²⁰¹Pb in the i13/2–p3/2–f5/2–p1/2 shell model with pairing and quadrupole forces

²⁰¹Pb is modelled as 19 neutrons outside an inert ¹⁸²Pb core, in the finite basis of the orbits 0i13/2, 2p3/2, 1f5/2 and 2p1/2 at ε = 0, 0.7, 1 and 1.6 MeV. They interact only through pairing of time-reversed states, with G = 0.12 MeV (so that a J = 0 pair in one orbit gains (j + ½)G), and the force −0.012 MeV·(r₁r₂/b²)² P₂(cos θ₁₂) between distinct nucleons, for oscillator orbitals of length b. Bound the ground-state energy E, the lowest of 35,515 levels.

Bounds are rounded outwards (lower ones down, upper ones up). Gaps come from the printed numbers, and each set of other percentages is rounded to sum to 100%, counting any unlisted rest.

Some diagonal elements of the interaction V, in MeV:
p3/2–p3/2, J = 0, 2: −0.34, 0.06
p3/2–f5/2, J = 1…4: −0.07, −0.005, 0.08, −0.02
p3/2–p1/2, J = 1, 2: 0.10, 0.02
f5/2–f5/2, J = 0, 2, 4: −0.48, −0.01, 0.06
f5/2–p1/2, J = 2, 3: −0.02, 0.09
p1/2–p1/2, J = 0: −0.12
Between J = 0 pairs in i13/2, p3/2, f5/2, p1/2, V ≈ [−1.01, −0.45, −0.55, −0.32; −0.45, −0.34, −0.32, −0.31; −0.55, −0.32, −0.48, −0.36; −0.32, −0.31, −0.36, −0.12].

Average over all determinants of (i13/2)¹⁴ (p3/2)⁴ (f5/2)¹. Pair counts times means of the unrounded V are 91·0.0036 for i13/2–i13/2, 6·(−0.0062) for p3/2–p3/2 and 4·0.0062 for p3/2–f5/2, with a mean of 0 for the other 70 pairs. With Σε = 3.8, this centroid gives E ≤ 4.12.

H is the sum over 171 pairs of V + (ε₁ + ε₂)/18, whose lowest eigenvalues are at least −1.724 (J = 0⁺), −0.168 (J = 0⁺), −0.137 (J = 2⁺), −0.081 (J = 2⁺) and −0.074 (J = 4⁺). So E ≥ 171·(−1.724) ≥ −294.81. By Sasaki's bound one pair state holds at most (19 − 1)/2 = 9 pairs, so filling the multiplets gives E ≥ 9·(−1.724) + 9·(−0.168) + 45·(−0.137) + 45·(−0.081) + 63·(−0.074) ≥ −31.50.

Minimizing ⟨H⟩ over two-body density matrices that obey necessary conditions gives a lower bound. Coupled to good angular momentum, the matrix has 67 entries. D, Q and G require ⟨O†O⟩ ≥ 0 for O = aa, a†a† and a†a, and T1 and T2 require ⟨O†O + OO†⟩ ≥ 0 for a†a†a† and a†a†a, in blocks labelled by the rank and parity of O. Where a row's optimum clearly violates a block not yet imposed, one is named.
conditions | blocks, largest size | E ≥ | gap | violated eigenvalue | time
D | 15, 6 | −294.78 | 27835% | G(1⁺): −14 | 20 ms
DQ | 30, 6 | −29.02 | 2997% | G(1⁺): −2.7 | 30 ms
DG | 35, 9 | 0.97 | 194% | Q(2⁺): −0.45 | 60 ms
DQG | 50, 9 | 2.08 | 91% | T2(5/2⁻): −0.17 | 60 ms
+T1 | 80, 16 | 2.09 | 90% | T2(1/2⁻): −0.10 | 0.3 s
+T2 | 115, 50 | 2.27 | 73% | – | 1 s
From above, Hartree–Fock (0.4 s) gives 4.10 and diagonalization in the better parity sector (17,855 states, 3 s) gives 3.05. So 2.27 ≤ E ≤ 3.05 MeV, with the lower bound from the +T2 row, whose own certificate isn't printed. Gaps to that upper bound are shares of 1.07 MeV, the trial state's gain below the centroid.

In the trial state, the DQG certificate's squares make up its gap of 0.97 MeV (G 79%, Q 20%, D 1%). Of its 20 G blocks, these matter most. Listed, from unrounded values, are the lowest eigenvalue at the DQ optimum, the MeV lost if the block is dropped, its squares' value in the trial state, and the main transitions in its leading square.
block | eigenvalue | loss | value | transitions
(1⁺) | −2.69 | 0.90 | 0.28 | 73% i13/2→i13/2, 17% f5/2→f5/2, 7% p3/2→p3/2
(3⁺) | −2.11 | 0.26 | 0.13 | 99% i13/2→i13/2
(5⁻) | −1.26 | 0.032 | 0.07 | 56% p3/2→i13/2, 31% f5/2→i13/2, 10% i13/2→p3/2
(6⁻) | −1.58 | 0.027 | 0.04 | 76% p1/2→i13/2, 19% p3/2→i13/2
(2⁺) | −2.11 | 0.026 | 0.15 | 65% p1/2→f5/2, 13% f5/2→p1/2, 10% p1/2→p3/2
(5⁺) | −1.67 | 0.023 | 0.003 | 100% i13/2→i13/2
(4⁻) | −1.26 | 0.0097 | 0.08 | 91% f5/2→i13/2, 9% i13/2→f5/2
(7⁻) | −1.58 | 0.0054 | 0.01 | 76% p1/2→i13/2, 17% f5/2→i13/2, 5% p3/2→i13/2

The orbits' occupations (uncertified), and the number of pairs in the fullest J = 0 state, with I the total spin:
optimum | i13/2 | p3/2 | f5/2 | p1/2 | pairs | ⟨I²⟩
DQ | 11.29 | 2.79 | 4.00 | 0.92 | 21.39 | −774.3
DQG | 12.85 | 2.74 | 2.95 | 0.45 | 2.50 | 0.0
+T1 | 12.73 | 2.79 | 3.05 | 0.43 | 2.53 | 0.0
+T2 | 12.89 | 2.80 | 2.97 | 0.34 | 2.47 | 0.4
Hartree–Fock | 14.00 | 3.94 | 1.05 | 0.003 | 1.00 | 9.0
diagonalization | 13.12 | 2.81 | 2.82 | 0.25 | 1.98 | 8.8
The +T2 optimum is still no state, as an odd number of nucleons has ⟨I²⟩ ≥ 3/4.

With ⟨H⟩ ≤ 3.05 added, the last rung proves that the lowest state has, on average, 11.03 to 13.99 nucleons in i13/2, 1.06 to 3.99 in p3/2, 1.08 to 4.88 in f5/2 and 0.00 to 1.46 in p1/2.